Three qubits on a chain with YY coupling, and one mode with transverse coupling

With Pauli matrices X, Y, Z and an untruncated oscillator a, in units of a's quantum,
H = 0.5(Z₁ + Z₂) + Z₃ − 0.25(Y₁Y₂ + Y₂Y₃) + a†a + 0.6(X₁ + X₂ + X₃)(a + a†).
Bound the ground energy E from below, by sums of squares and by constraints on the ground state's moments.

Bounds are rounded outwards (lower ones down, upper ones up). Gaps and percentages come from the printed numbers, unless stated otherwise.

H is real and commutes with Z₁Z₂Z₃(−1)^(a†a). A Ritz state with up to 20 quanta gives E ≤ −3.623843, which is S ≈ 1.57 below the uncoupled level at −2.052. Dropping the square A†A with A = 0.6(X₁ + X₂ + X₃) + a leaves −1.08 + 0.5(Z₁ + Z₂) + Z₃ − 0.72(X₁X₂ + X₁X₃ + X₂X₃) − 0.25(Y₁Y₂ + Y₂Y₃), so E ≥ −3.8137, a gap of 0.12 S.

Any other squares A†A may be dropped too, if what remains acts on the qubits alone. Letting A combine a, a† and qubit operators of the same symmetry gives −3.6351, closing 94% of that gap. Further terms in A, the best pair first, with the runners-up in brackets:
X₁X₃a and X₁X₃a†: −3.6284, 98% closed (in their place, the pair with X₂X₃a would reach about −3.6306 and that with Z₁Y₂Y₃a −3.6318).
Z₁a and Z₁a†: −3.6254, 99% closed (in their place, the pair with iY₁X₃a would reach about −3.6254 and that with Y₂Y₃a −3.6259).

Allowing every A that is linear in the oscillator is the same as minimizing ⟨H⟩ over moments of degree 2 with all ⟨A†A⟩ ≥ 0, and gives −3.62449. An eigenstate also has ⟨[H, O]⟩ = 0, which that optimum violates. Of the most violated cases, these four gain most, with shares from unrounded bounds:
[H, X₁Z₂a] = −0.6Z₂ − 0.6iX₁Y₂ − 0.6X₁Z₂X₃ − X₁Z₂a + iY₁Z₂a − 0.5iX₁X₂Y₃a − 1.2i(X₁Y₂a² + X₁Y₂a†a) has the mean 0.0063. Imposed alone, it closes 1.3% of what is left.
[H, X₁X₂a²] = −1.2(X₁a + X₂a) − 1.2X₁X₂X₃a − 2X₁X₂a² + i(X₁Y₂a² + Y₁X₂a²) + 0.5iX₁Z₂Y₃a² has the mean −0.013. Imposed alone, it closes 1.3% of what is left.
[H, Z₂X₃a] = −0.6Z₂ − 0.6iY₂X₃ − 0.6X₁Z₂X₃ − Z₂X₃a + 2iZ₂Y₃a − 0.5iY₁X₂X₃a − 1.2i(Y₂X₃a² + Y₂X₃a†a) has the mean 0.0065. Imposed alone, it closes 1.3% of what is left.
[H, Z₁X₃a] = −0.6Z₁ − 0.6iY₁X₃ − 0.6Z₁X₂X₃ − Z₁X₃a + 2iZ₁Y₃a − 0.5i(X₁Y₂X₃a − Z₁Y₂Z₃a) − 1.2i(Y₁X₃a² + Y₁X₃a†a) has the mean 0.0061. Imposed alone, it closes 1.1% of what is left.
A ground state has ⟨O†[H, O]⟩ ≥ 0 as well, since O cannot lower its energy. One case limits the fourth moment:
O = a²: ⟨1.2(X₁a†²a + X₂a†²a + X₃a†²a) + 2a†²a²⟩ ≤ 0.

In the table O runs over the products whose commutator fits the degree, and ⟨Oᵢ†[H, Oⱼ]⟩ is a positive matrix. A row keeps the bound from a subset of its constraints if that came out higher.
constraints | moments | lower bound | gap/S | time
degree 2: squares | 103 | −3.62449 | 4.1e-4 | 20 ms
and [H, O] | 103 | −3.623931 | 5.6e-5 | 30 ms
and O†[H, O] | 103 | −3.623864 | 1.3e-5 | 0.2 s
degree 4: squares alone | 251 | −3.62449 | 4.1e-4 | 0.2 s
and O†[H, O] for O = a² | 251 | −3.62409 | 1.6e-4 | 0.2 s
and [H, O] | 251 | −3.623889 | 2.9e-5 | 0.2 s
and O†[H, O] | 251 | −3.623864* | 1.3e-5 | 5 s
*Proved, but the solver was too inaccurate to tell whether these constraints give more.
Squares of degree 4 alone gain nothing, as their quartic terms cannot cancel. The solver's residuals are bounded with the ground state's ‖aᵏψ‖ ≤ 1.8ᵏ, which follows from taking those powers for O. Maximizing ⟨H⟩ under the last row's constraints gives E ≤ −3.6203 with no trial state.

With ⟨H⟩ held below the Ritz bound, the sixth row encloses these moments of the equal mixture of ground states:
moment | first row's optimum (uncertified) | proved
⟨Z₁⟩ | −0.267 | [−0.266, −0.264]
⟨Z₂⟩ | −0.267 | [−0.266, −0.263]
⟨Z₃⟩ | −0.468 | [−0.4678, −0.4672]
⟨Y₁Y₂⟩ | 0.058 | [0.0598, 0.0608]
⟨Y₂Y₃⟩ | 0.057 | [0.0580, 0.0585]
⟨X₁a⟩ | −1.616 | [−1.618, −1.616]
⟨X₂a⟩ | −1.614 | [−1.615, −1.613]
⟨X₃a⟩ | −1.493 | [−1.494, −1.492]
⟨a²⟩ | 2.834 | [2.833, 2.836]